A lower bound from overlapping impurity models for an 11-site piece of the triangular lattice in the attractive Hubbard model

The sites, with one orbital each, lie on a triangular grid:

   1   2   3   4
 5   6       7   8   9
  10              11

The 16 nearest-neighbour bonds are 1–2–3–4, 5–6, 7–8–9, 1–5, 1–6, 2–6, 3–7, 4–7, 4–8, 5–10, 6–10, 8–11 and 9–11. The Hamiltonian is H = −t Σ hᵢⱼ + U Σ nᵢ↑nᵢ↓, where hᵢⱼ = Σσ (c†ᵢσ cⱼσ + h.c.) hops along a bond. Here t = −1 and U = −2, so energies are in units of |t|.

We bound E₀, the lowest energy of this finite lattice model with 11 electrons, by writing H as small impurity models plus free electrons.

Bounds are rounded outwards (lower ones down, upper ones up, after a tiny safety margin that can shift even round values). Gaps and their percentages come from the printed numbers.

The one-electron levels are −2.077, −1.604, −1.497, −1 (twice), −0.770, −0.215, 0.708, 1.603, 2.792 and 3.061, so 11 free electrons leave an open shell, with one in the orbital at −0.770. The best determinant found gives −20.899 and a Lanczos vector of spin 1/2 over 213,444 determinants gives E₀ ≤ −21.471. The difference, 0.572, serves as the correlation energy.

Let P be the spin-summed density matrix of free electrons at a temperature τ. For τ = 0.5, the best of seven tried for single sites, the chemical potential is −0.41 and the occupations, each rounded from its full value, are 1.93, 1.83, 1.80, 1.53 (×2), 1.34, 0.81, 0.19, 0.04 and under 0.01 (×2). In P, site i is tied to just one other orbital, its bath fᵢ ∝ Σ Pᵢⱼcⱼ over j ≠ i. Since −2n↑n↓ = −(n − 1)² − (n − 1), we take from H, for each site, the two-orbital piece −(nᵢ − 1)² − vΣσ(c†ᵢσfᵢσ + h.c.) + a(nᵢ − 1) + b(Σσ f†ᵢσfᵢσ − 1), with fᵢ normalized. What remains has no interaction, and the lowest energies of all the parts add up to a lower bound, although the fᵢ overlap. A piece's lowest energy is taken over all electron numbers. Below, fᵢ is row i of 100P, rounded and without its smallest entries, for the first of the equivalent sites; v, a and b are tuned; and the slack is the piece's mean in the symmetry-averaged trial state less its bound.

sites | fᵢ ∝ | v | a | b | energy ≥ | slack
1 | −43c₂ − 39c₅ − 37c₆ + 24c₁₀ + 7c₃ − 4c₈ + 3c₄ + 3c₇ | 0.46 | 0.28 | 0.27 | −1.5501 | 0.066
2 | −50c₃ − 43c₁ − 40c₆ + 19c₅ + 17c₁₀ + 9c₈ + 8c₄ + 8c₇ − 5c₉ − 5c₁₁ | 0.45 | 0.28 | 0.25 | −1.5309 | 0.099
3 | −50c₂ − 39c₄ − 39c₇ + 12c₈ + 9c₅ + 7c₁ + 5c₉ + 5c₁₁ + 3c₆ | 0.47 | 0.31 | 0.26 | −1.5701 | 0.155
4, 7 | −47c₇ − 39c₃ − 39c₈ + 11c₉ + 11c₁₁ + 8c₂ − 4c₅ + 3c₁ + 3c₆ | 0.45 | 0.18 | 0.27 | −1.5408 | 0.072
5 | −48c₁₀ − 39c₁ − 36c₆ + 19c₂ + 9c₃ − 4c₄ − 4c₇ | 0.46 | 0.27 | 0.29 | −1.5601 | 0.162
6 | −45c₁₀ − 40c₂ − 37c₁ − 36c₅ + 3c₃ + 3c₄ + 3c₇ | 0.66 | 0.36 | 0.59 | −1.9501 | 0.105
8 | −44c₉ − 44c₁₁ − 39c₄ − 39c₇ + 12c₃ + 9c₂ − 4c₁ | 0.62 | 0.36 | 0.49 | −1.8507 | 0.127
9, 11 | −55c₁₁ − 44c₈ + 11c₄ + 11c₇ − 5c₂ + 5c₃ | 0.47 | 0.26 | 0.31 | −1.5701 | 0.068
10 | −48c₅ − 45c₆ + 24c₁ + 17c₂ | 0.47 | 0.35 | 0.23 | −1.5830 | 0.042

The 11 pieces add up to at least −17.8168. H's one-body matrix less theirs has eigenvalues e = −1.628, −1.192, −1.131, −0.728, −0.725 (twice), −0.723, −0.721, −0.417, 0.456 and 0.903, and the remainder is Σ e(n − 1) over those orbitals. With 11 electrons Σ e(n − 1) is at least −4.903, so E₀ ≥ −4.903 − 17.8168 = −22.7198. The 11 pieces' slacks add up to 1.036, which is 83% of the 1.2488 between this and the upper bound.

With P unrounded, τ sets how far the baths reach. A piece can also be a bond with its baths (orthogonalized to it and each other), any one-body terms and tuned shares of U. Each bound is found and verified in about 0.3 s for sites and 1.5 s for bonds, and gaps are shares of the correlation energy.

τ | neighbours' share of Σ Pᵢⱼ², i ≠ j | E₀ ≥ from 11 sites | gap | E₀ ≥ from 16 bonds | gap
0.1 | 82% | −23.118 | 288% | −22.321 | 149%
0.2 | 85% | −23.014 | 270% | −22.296 | 144%
0.3 | 88% | −22.862 | 243% | −22.268 | 139%
0.5 | 93% | −22.676 | 211% | −22.242 | 135%
0.7 | 96% | −22.683 | 212% | −22.222 | 131%
1 | 98% | −22.698 | 215% | −22.228 | 132%
2 | 99.8% | −22.798 | 232% | −22.276 | 141%

Without baths, the bounds and gaps are −26.127 (814%) for sites, −25.039 (624%) for bonds, −23.600 (372%) for triples and −22.559 (190%) for connected sets of four. At best, −22.222 ≤ E₀ ≤ −21.471. At other U, the best of those temperatures give:

U | best determinant | E₀ ≤ | τ | E₀ ≥ from sites | gap | τ | E₀ ≥ from bonds | gap
−0.5 | −16.5465 | −16.5848 | 0.2 | −16.8825 | 777% | 0.1 | −16.7392 | 403%
−1 | −17.979 | −18.130 | 0.5 | −18.749 | 410% | 0.2 | −18.487 | 236%
−4 | −27.469 | −29.030 | 1 | −31.313 | 146% | 2 | −30.488 | 93%
−8 | −44.704 | −46.461 | 2 | −50.434 | 226% | 2 | −49.270 | 160%